Temple and Lehmann bounds for the Hellmann pseudopotential in two dimensions, |m| = 1

In the continuum in two dimensions, H = −½∇² + V(r) in atomic units, with V(r) = −1/r + 0.5e^(−2r)/r. Bound the lowest level E with |m| = 1, using N-term polynomials in r times r^(3/2) e^(−0.6r) or in r² times r^(3/2) e^(−0.09r²) as reduced radial functions. Errors are relative to the binding energy.

Bounds are rounded outwards (lower ones down, upper ones up), and Temple's parameter ρ is rounded down. Errors and the gap come from the printed numbers.

Temple's bound, E ≥ ⟨H⟩ − σ²/(ρ − ⟨H⟩) with σ² = ⟨H²⟩ − ⟨H⟩², follows from (H − E)(H − ρ) ≥ 0. It needs a ρ above ⟨H⟩ and no higher than the rest of this sector's spectrum. Interval arithmetic shows V ≥ −1/r. That Coulomb potential, a constant plus ½[−b/r] with b = 2, adds ½[−b²/(2n + 3)²] to that constant for n nodes. It therefore has its second level at ½[−(2/5)²] ≈ −0.0800, so take ρ = −0.08. For reference, node counting gives −0.20993666 < E < −0.20993665. The tables give the N-term Ritz upper bound, that state's variance and Temple bound, and Lehmann's lower bound. Brackets give errors from the middle of the node count's interval.

For u = r^(3/2) e^(−0.6r), Hu/u = −0.1/r − 0.18 + 0.5e^(−2r)/r. ⟨1/r⟩ = 2/5 = 0.4 and ⟨e^(−2r)/r⟩ = 27/1280 ≈ 0.0210938, so ⟨H⟩ ≈ −0.209453. The square is 0.01/r² + 0.036/r + 0.0324 − 0.1e^(−2r)/r² − 0.18e^(−2r)/r + 0.25e^(−4r)/r², so ⟨H²⟩ ≈ 0.0024000 + 0.0144000 + 0.0324000 − 0.0033750 − 0.0037969 + 0.0031953 ≈ 0.0452234 and σ² ≈ 0.001353. Temple subtracts 0.001353/0.1295 ≈ 0.01045.
With u normalized and ru added, the matrices of 1, H and H² are S ≈ [[1, 3.33333], [3.33333, 13.8889]], H ≈ [[−0.209453, −0.690112], [−0.690112, −2.32097]] and G ≈ [[0.0452234, 0.136576], [0.136576, 0.554507]]. From the unrounded entries, Ritz's equation is λ² + 0.2265466λ + 0.003556874 ≈ 0. Lehmann's bound, the best Temple bound in the span, is the root below ρ of det(G − ρH − λ(H − ρS)), here λ² − 0.5853313λ − 0.1709873 ≈ 0.
N | Ritz | its σ² | its Temple bound | Lehmann
1 | −0.20945 (0.23%) | 0.001353 | −0.2200 (4.8%) | −0.2200 (4.8%)
2 | −0.20957 (0.17%) | 0.00173 | −0.223 (6.2%) | −0.2140 (1.9%)
3 | −0.20976 (0.084%) | 0.001016 | −0.2176 (3.7%) | −0.2128 (1.4%)
4 | −0.209864 (0.035%) | 0.000517 | −0.2139 (1.9%) | −0.21088 (0.45%)
6 | −0.209924 (0.0060%) | 0.000113 | −0.21080 (0.41%) | −0.21017 (0.11%)
8 | −0.2099348 (0.00088%) | 0.0000206 | −0.21010 (0.078%) | −0.209972 (0.017%)
At N = 8 (0.2 s), the Ritz state's innermost 1% of probability carries 87% of σ², and its outermost 1% carries 1%. The node count's ρ = −0.078 would take Lehmann's bound to −0.209970 (0.016%).

For u = r^(3/2) e^(−0.09r²), Hu/u = −1/r + 0.36 − 0.0162r² + 0.5e^(−2r)/r. ⟨1/r⟩ = 3√2 √π/20 ≈ 0.37599424, ⟨r²⟩ = 100/9 ≈ 11.111111 and ⟨e^(−2r)/r⟩ ≈ 0.010789367, so ⟨H⟩ ≈ −0.190600. The square is 1/r² − 0.72/r + 0.1296 + 0.0324r − 0.011664r² + 0.00026244r⁴ − e^(−2r)/r² + 0.36e^(−2r)/r − 0.0162r e^(−2r) + 0.25e^(−4r)/r², so ⟨H²⟩ ≈ 0.180000 − 0.270716 + 0.129600 + 0.101518 − 0.129600 + 0.048600 − 0.013081 + 0.003884 − 0.000311 + 0.000951 ≈ 0.05085 and σ² ≈ 0.01452. Temple subtracts 0.01452/0.1106 ≈ 0.1313.
Adding r²u gives S ≈ [[1, 11.1111], [11.1111, 185.185]], H ≈ [[−0.1906, −2.12369], [−2.12369, −21.259]] and G ≈ [[0.050846, 0.505188], [0.505188, 6.86193]]. From the unrounded entries, Ritz's equation is λ² + 0.151667λ − 0.00742106 ≈ 0. Lehmann's is λ² + 0.0342486λ − 0.0878171 ≈ 0.
N | Ritz | its σ² | its Temple bound | Lehmann
1 | −0.190 (9.5%) | 0.0145 | −0.322 (53%) | −0.322 (53%)
2 | −0.190 (9.5%) | 0.0145 | −0.322 (53%) | −0.314 (50%)
3 | −0.2038 (2.9%) | 0.00988 | −0.284 (35%) | −0.261 (24%)
4 | −0.2042 (2.7%) | 0.00976 | −0.283 (35%) | −0.260 (24%)
6 | −0.2073 (1.3%) | 0.00744 | −0.266 (27%) | −0.243 (16%)
8 | −0.2084 (0.73%) | 0.00596 | −0.255 (21%) | −0.234 (11%)
At N = 8 (1.7 s), the Ritz state's innermost 1% of probability carries 69% of σ², and its outermost 1% carries 2%.

With ρ = −0.08, the tables give at best −0.209972 ≤ E ≤ −0.2099348, a gap of 0.018%.